Anticommutation bounds for the Kitaev model in a field on a 12-site fragment of the honeycomb lattice

With Pauli matrices X, Y, Z on 12 sites, H is the sum of
−XᵢXⱼ on i–j = 1–2, 3–4, 5–6, 8–11, 9–12
−YᵢYⱼ on i–j = 2–5, 6–9, 7–8
−ZᵢZⱼ on i–j = 3–6, 5–8, 9–10, 11–12
−2Zᵢ on every site
Bound its lowest eigenvalue E₀.

Bounds, including those on the stars' eigenvalues, are rounded outwards (lower ones down, upper ones up). Percentages come from the printed bounds.

The 24 terms alone give E₀ ≥ −12×1 − 12×2 = −36. If strings P anticommute in pairs, (Σ cP)² = Σ c². Split H into such groups, and add up their minima:
  −X₁X₂ − Y₂Y₅ − 2Z₂ ≥ −√6
  −X₃X₄ − 2Z₃ ≥ −√5
  −X₅X₆ − 2Z₅ ≥ −√5
  −X₈X₁₁ − Y₇Y₈ − 2Z₈ ≥ −√6
  −X₉X₁₂ − Y₆Y₉ − 2Z₉ ≥ −√6
  the 11 terms left, one by one, ≥ −18
So E₀ ≥ −3×√6 − 2×√5 − 4×1 − 7×2 ≥ −29.821.

Halving some terms between two groups does better:
  −0.5X₁X₂ − 0.5Y₂Y₅ − 2Z₂ ≥ −√4.5
  −0.5X₁X₂ − 2Z₁ ≥ −√4.25
  −0.5X₃X₄ − 2Z₃ ≥ −√4.25
  −0.5X₃X₄ − 2Z₄ ≥ −√4.25
  −0.5X₅X₆ − 0.5Y₂Y₅ − 2Z₅ ≥ −√4.5
  −0.5X₅X₆ − 0.5Y₆Y₉ − 2Z₆ ≥ −√4.5
  −0.5X₈X₁₁ − 0.5Y₇Y₈ − 2Z₈ ≥ −√4.5
  −0.5X₈X₁₁ − 2Z₁₁ ≥ −√4.25
  −0.5X₉X₁₂ − 0.5Y₆Y₉ − 2Z₉ ≥ −√4.5
  −0.5X₉X₁₂ − 2Z₁₂ ≥ −√4.25
  −0.5Y₇Y₈ − 2Z₇ ≥ −√4.25
  the 5 terms left, one by one, ≥ −6
So E₀ ≥ −5×√4.5 − 6×√4.25 − 4×1 − 2 ≥ −28.976.

Or split H into stars, each with the field on a site and half of each of its bonds. Their lowest eigenvalues are at least −2.062 for {1,4,7}, −2.122 for {2}, −2.55 for {3,11,12}, −2.599 for {5,6,8,9} and −2.5 for {10}, so E₀ ≥ −28.854.

From above, take a stabilizer state with Z₁ = Z₂ = Z₃ = Z₄ = Z₅ = Z₆ = Z₇ = Z₈ = Z₉ = Z₁₀ = Z₁₁ = Z₁₂ = +1. Then Z₃Z₆ = Z₃·Z₆ = +1, Z₅Z₈ = Z₅·Z₈ = +1, Z₉Z₁₀ = Z₉·Z₁₀ = +1 and Z₁₁Z₁₂ = Z₁₁·Z₁₂ = +1. The other 8 terms average 0, as each anticommutes with one of these (X₁X₂ with Z₁, X₃X₄ with Z₃, X₅X₆ with Z₅, X₈X₁₁ with Z₈, X₉X₁₂ with Z₉, Y₂Y₅ with Z₂, Y₆Y₉ with Z₆, Y₇Y₈ with Z₇). So E₀ ≤ −12×2 − 4×1 = −28.

A Lanczos vector on 4096 states certifies E₀ ≤ −28.74575. Relative to that upper bound, the groups are 0.80% off, the stars 0.38% and the stabilizer state 2.6%. A moment bound minimizes ⟨H⟩ requiring only ⟨O†O⟩ ≥ 0, for O in the span of 1 and:
  the 36 single Paulis (116 moments after symmetry): E₀ ≥ −28.949, 0.71% off
  the 24 terms, knowing only which anticommute (Lovász): E₀ ≥ −28.823, 0.27% off
  the terms, with their true products (256 moments): E₀ ≥ −28.761, 0.053% off
  + all strings on a site or bond (960 moments, 0.6 s): E₀ ≥ −28.7459, <0.001% off
  + products of touching terms (1191 moments, 0.9 s): E₀ ≥ −28.7458, <0.001% off

Uncertified means of each type of term:
term | Lovász | last relaxation | a ground state
XX | 0.206 | 0.184 | 0.184
YY | 0.196 | 0.182 | 0.182
ZZ | 0.971 | 0.959 | 0.959
Z | 0.972 | 0.977 | 0.977